A one-dimensional cluster A₂B₂ with contact forces

The real line holds two bosons A of mass 1 and two bosons B of mass 2. H = Σpᵢ²/2mᵢ + Σgᵢⱼδ(xᵢ − xⱼ) over six pairs (ħ = 1), where g(AA) = 1, g(AB) = −1 and g(BB) = −4. Is A₂B₂ stable, and where is the bottom E of its spectrum?

Decimal bounds, including those on the margin of stability, are rounded outwards (lower ones down, upper ones up). Percentages come from the printed bounds.

A pair of reduced mass μ has the cusp exp(−κ|x|), with κ = −μg: κ(AA) = −1 × 1/2 = −1/2, κ(AB) = 1 × 2/3 = 2/3 and κ(BB) = 4 × 1 = 4. So AB is bound at −½ × 2/3 × 1 = −1/3 and B₂ is bound at −½ × 4 × 4 = −8.

Hall–Post: the internal kinetic energy is the sum of the pairs' relative ones with weights (mᵢ + mⱼ)/6, and each weight divides that pair's energy. Dropping the AA repulsion leaves E ≥ −4 × (1/3)/(1/2) − 8/(2/3) = −44/3 ≥ −14.6667.

Barta: E is at least the least Hψ/ψ of any positive ψ. The product ψ of the six cusps cancels every δ, and decays in each gap at the rate a = Σκ of the pairs spanning it. With vᵢ = −∂ᵢ ln ψ/mᵢ, the four orderings up to reflection have
ordering | a | v | Hψ/ψ = −Σ½mv² | probability
AABB | 5/6, 8/3, 16/3 | −5/6, −11/6, −4/3, 8/3 | −25/72 − 121/72 − 16/9 − 64/9 = −131/12 | 580/1949
ABAB | 5/6, 29/6, 16/3 | −5/6, −2, −1/2, 8/3 | −25/72 − 4 − 1/8 − 64/9 = −139/12 | 320/1949
ABBA | 5/6, 29/6, 5/6 | −5/6, −2, 2, 5/6 | −25/72 − 4 − 4 − 25/72 = −313/36 | 1024/1949
BAAB | 16/3, 29/6, 16/3 | −8/3, 1/2, −1/2, 8/3 | −64/9 − 1/8 − 1/8 − 64/9 = −521/36 | 25/1949
The least value, in BAAB, proves E ≥ −521/36 ≥ −14.4723. The probabilities go as 1/Πa, halved for ABBA and BAAB with no separate mirror image, and averaging gives E ≤ −77213/7796 ≤ −9.9041.

The v need not be a gradient. Squaring ∂ᵢ + mᵢvᵢ proves E ≥ −max Σ½mv² whenever the separation speeds of two neighbours, before and after their exchange, add up to at least −2g: −2 for AA, 2 for AB and 8 for BB. The optimum rounds to this, with v reversed and negated in mirror images.
ordering | v | Σ½mv²
AABB | −0.63, −1.63, −1.43, 2.57 | 10.1767
ABAB | −1.13, −1.86, −0.06, 2.46 | 10.15145
ABBA | −1.48, −2, 2, 1.48 | 10.1904
BAAB | −2.23, 0.5, −0.5, 2.23 | 10.1958
In AABB, for instance, AA has 2 × (−1) = −2, AB has 0.2 + 1.8 = 2 with ABAB and BB has 2 × 4 = 8. Hence E ≥ −10.1958.

For an upper bound, let the rate in a gap depend freely on the two groups that it separates: a = 1.2 for A–AB₂, 5.2 for B–A₂B, 2.7 for A₂–B₂ and 5.1 for AB–AB.
ordering | probability | v | Σ½mv² | contacts Σga
AABB | 0.3653 | −1.2, −1.5, −1.25, 2.6 | 10.17 | 1.2 − 2.7 − 20.8 = −22.3
ABAB | 0.1934 | −1.2, −1.95, −0.1, 2.6 | 11.29 | −1.2 − 5.1 − 5.2 = −11.5
ABBA | 0.4190 | −1.2, −1.95, 1.95, 1.2 | 9.045 | −1.2 − 20.4 − 1.2 = −22.8
BAAB | 0.0223 | −2.6, 0.1, −0.1, 2.6 | 13.53 | −5.2 + 5.1 − 5.2 = −5.3
The unrounded entries give E ≤ −10.0527, and sums of 3, 8 and 24 such functions, with identical particles told apart and then symmetrized, give −10.0820, −10.0926 and −10.0959 (1.2 s).

Against E ≤ −10.0959, relative gaps are 45% for Hall–Post, 43% for Barta and 0.80% for the unrounded v, whose bound is −10.1767 (10 ms). Dropping the AA repulsion lowers that to −10.730. Uncertified, the optimum's multipliers (and the trial state) give probability 0.338 (0.394) to ABBA, 0.434 (0.388) to AABB and 0.202 (0.196) to ABAB, the trial state's three likeliest orderings, while ⟨δ⟩ is 0.38 (0.48) for AA, 1.11 (1.10) for AB and 4.08 (4.07) for BB.

The same bound on the fragments gives thresholds of at least −9.3509 for A + AB₂, −8 for A₂ + B₂, −2/3 for AB + AB and at least −0.5359 for B + A₂B. So A₂B₂ is stable, by at least 0.7450, or about 7.4% of |E|.